Bounds on the magnetization of the ionic Hubbard model on a chain with triangles and four sites per cell at n = 1/2

Spin-½ electrons move on an infinite one-dimensional lattice with sites A, B, C and D in each cell. Each cell's bonds, with the far end's cell offset in brackets, are of five types:
  α: A–B
  β: A–C, A–D
  γ: C–D
  δ: C–C(1), D–D(1)
  ζ: D–C(1)
Coordination numbers are 3 for A, 1 for B, and 5 for C and D.

  H = −Σ_bonds t T_ij + Σ_sites [U d_i + ε n_i],

with T_ij = Σ_σ (c†_iσ c_jσ + h.c.), n_i = n_i↑ + n_i↓ and d_i = n_i↑ n_i↓. Here t = 1 and U = 2; ε = 1 on A; ε = −1 on B, C and D. There are n = 1/2 electrons per site, or 2 per cell. Let m be twice the total Sᶻ per site, and e(m) the lowest energy per site at that m. How large can m be in a ground state, with and without a field term −b m?

Bounds are rounded outwards (lower ones down, upper ones up), the lines' intercepts down and trial values Φ up. Percentages come from the printed numbers, and the percentage of saturation is rounded up.

Lower bounds come from Anderson's argument. In a symmetry-averaged state equivalent terms have equal means, so one cell of H − μ Σ n_i − 2bSᶻ has the same mean as any cluster operator h with the same total coefficient for each type of term. That mean is at least the lowest level of h over all particle numbers, or the sum of these if several clusters share h. The equivalent sites are C ~ D. The coefficients are optimized on the sites A0 C0 D0 C1 (I) and A0 B0 C0 D0 (II), and then on C0 D0 A1 B1 C1 D1 C2, there with T_ij and S_i·S_j allowed on further pairs (S_i the spin at i), in 4 s a point. Sites are named by position, so B1 is site B of cell 1. Upper bounds are from matrix-product states of bond dimension up to 56. The gap between the two is given relative to the energy 0.984 that the lowest trial state gains over uncorrelated sites, filled at random so as to minimize just the on-site terms. These have energy −0.500.

At m = 1/8, with sites numbered from 1 as listed, the coefficients on four sites, at μ = −1.45 and b = 0.31, round to
  h on I = −0.76 T_12 − 0.47 T_13 − 0.96 T_23 − 2 T_24 − T_34 + 0.84 d_1 + 1.74 d_2 + 0.85 d_3 + 1.51 d_4 + 0.13 n_1 + 0.61 n_2 − 0.28 n_3 + 0.36 n_4 − 0.55 Sᶻ_1 − 0.25 Sᶻ_2 − 0.25 Sᶻ_3 − 0.25 Sᶻ_4.
  h on II = −T_12 − 0.77(T_13 + T_14)/2 − 0.04 T_34 + 1.16 d_1 + 2 d_2 − 0.1(d_3 + d_4)/2 + 2.32 n_1 + 0.45 n_2 + 0.21(n_3 + n_4)/2 − 0.07 Sᶻ_1 − 0.62 Sᶻ_2 − 0.49(Sᶻ_3 + Sᶻ_4)/2.
With 0, 1, 2, … electrons the lowest levels are about 0.00, −2.73, −4.837, −4.831, −3.99, −2.78, −1.17, 2.22, 6.58 on I; 0.00, −0.405, −0.406, −0.405, −0.383, −0.16, 1.36, 4.76, 9.02 on II. The proved minima give e ≥ [−4.8366 − 0.4056 − 1.45 × 2 + 0.31 × 0.5]/4 ≥ −1.997.

At m = 3/8, the coefficients on four sites, at μ = −2.56 and b = 2.2, round to
  h on I = −0.86 T_12 − 0.38 T_13 − 1.05 T_23 − 2 T_24 − T_34 − d_1 + 2.03 d_2 + 0.77 d_3 + 1.22 d_4 + 1.86 n_1 + 1.27 n_2 + 0.51 n_3 + 1.21 n_4 − 3.64 Sᶻ_1 − 2.94 Sᶻ_2 − 2.91 Sᶻ_3 − 2.89 Sᶻ_4.
  h on II = −T_12 − 0.76(T_13 + T_14)/2 + 0.05 T_34 + 3 d_1 + 2 d_2 − 0.02(d_3 + d_4)/2 + 1.7 n_1 + 1.56 n_2 + 0.13(n_3 + n_4)/2 − 0.76 Sᶻ_1 − 4.4 Sᶻ_2 − 0.06(Sᶻ_3 + Sᶻ_4)/2.
The levels are about 0.00, −3.321, −3.325, −3.324, −3.01, −0.54, 2.27, 6.22, 12.72 on I; 0.00, −1.099, −1.099, −1.104, −1.105, −1.084, 0.86, 5.27, 11.76 on II. The proved minima give e ≥ [−3.3248 − 1.1046 − 2.56 × 2 + 2.2 × 1.5]/4 ≥ −1.563. A separate certificate, not shown, has less rounded coefficients, and its own minima over all particle numbers give −1.561.

The table's other lower bounds, including all those on 7 sites, come from separate certificates that are not shown. Unless stated otherwise, what follows uses the better lower bound in each row. Full polarization is m = 1/2. Each certificate holds at every m, as a line of slope b below e(m).
m | lower bound, 4 sites | lower bound, 7 sites | upper bound | gap | the better bound's line
0 | −2.018 | −1.569 | −1.484 | 8.6% | −1.569
1/8 | −1.997 | −1.569 | −1.475 | 9.6% | −1.569
1/6 | −1.964 | −1.568 | −1.472 | 9.8% | −1.571 + 0.014m
1/4 | −1.812 | −1.556 | −1.447 | 11% | −1.639 + 0.332m
1/3 | −1.651 | −1.457 | −1.368 | 9.0% | −2.083 + 1.878m
3/8 | −1.561 | −1.379 | −1.304 | 7.6% | −2.087 + 1.886m
1/2 | −1.272 | −1.142 | −1.078 | 6.5% | –
At full polarization any large enough b will do, so no line is listed.

Without a field, no line may lie above a trial energy at the ground state's m. Here the state with m = 0 reaches −1.484, so m ≤ (−1.484 + 2.083)/1.878 ≤ 0.32. That is 64% of saturation at most. By convexity and spin reversal e(0) is the minimum, so full polarization costs at least −1.142 + 1.484 = 0.342 and at most −1.078 + 1.569 = 0.491 per site. To beat the state with m = 1/3, saturation needs b ≥ (−1.142 + 1.368)/(1/6) ≥ 1.356.

In a field, m minimizes e − bm. A line a + sm and a trial value Φ of e − bm then require a + (s − b)m ≤ Φ.
  At b = 0.4 the state with m = 1/4 reaches −1.547, so m ≤ (−1.547 + 2.083)/(1.878 − 0.4) ≤ 0.37.
  At b = 0.8 the state with m = 1/4 reaches −1.647, so m ≥ (−1.647 + 1.569)/(0 − 0.8) ≥ 0.09 and m ≤ (−1.647 + 2.083)/(1.878 − 0.8) ≤ 0.41.
  At b = 1.1 the state with m = 1/3 reaches −1.734, so m ≥ (−1.734 + 1.571)/(0.014 − 1.1) ≥ 0.15 and m ≤ (−1.734 + 2.083)/(1.878 − 1.1) ≤ 0.45.
  At b = 1.5 the state with m = 1/3 reaches −1.868, so m ≥ (−1.868 + 1.571)/(0.014 − 1.5) ≥ 0.19.

Convexity also brackets the field that holds a given m between chords (lower limits under 0.01 are left out):
  m = 1/8: b ≤ (−1.368 + 1.569)/(5/24) ≤ 0.97
  m = 1/6: b ≤ (−1.368 + 1.568)/(1/6) ≤ 1.20
  m = 1/4: b ≤ (−1.078 + 1.556)/0.25 ≤ 1.92
  m = 1/3: b ≥ (−1.457 + 1.472)/(1/6) ≥ 0.09 and b ≤ (−1.078 + 1.457)/(1/6) ≤ 2.28
  m = 3/8: b ≥ (−1.379 + 1.447)/0.125 ≥ 0.54 and b ≤ (−1.078 + 1.379)/0.125 ≤ 2.41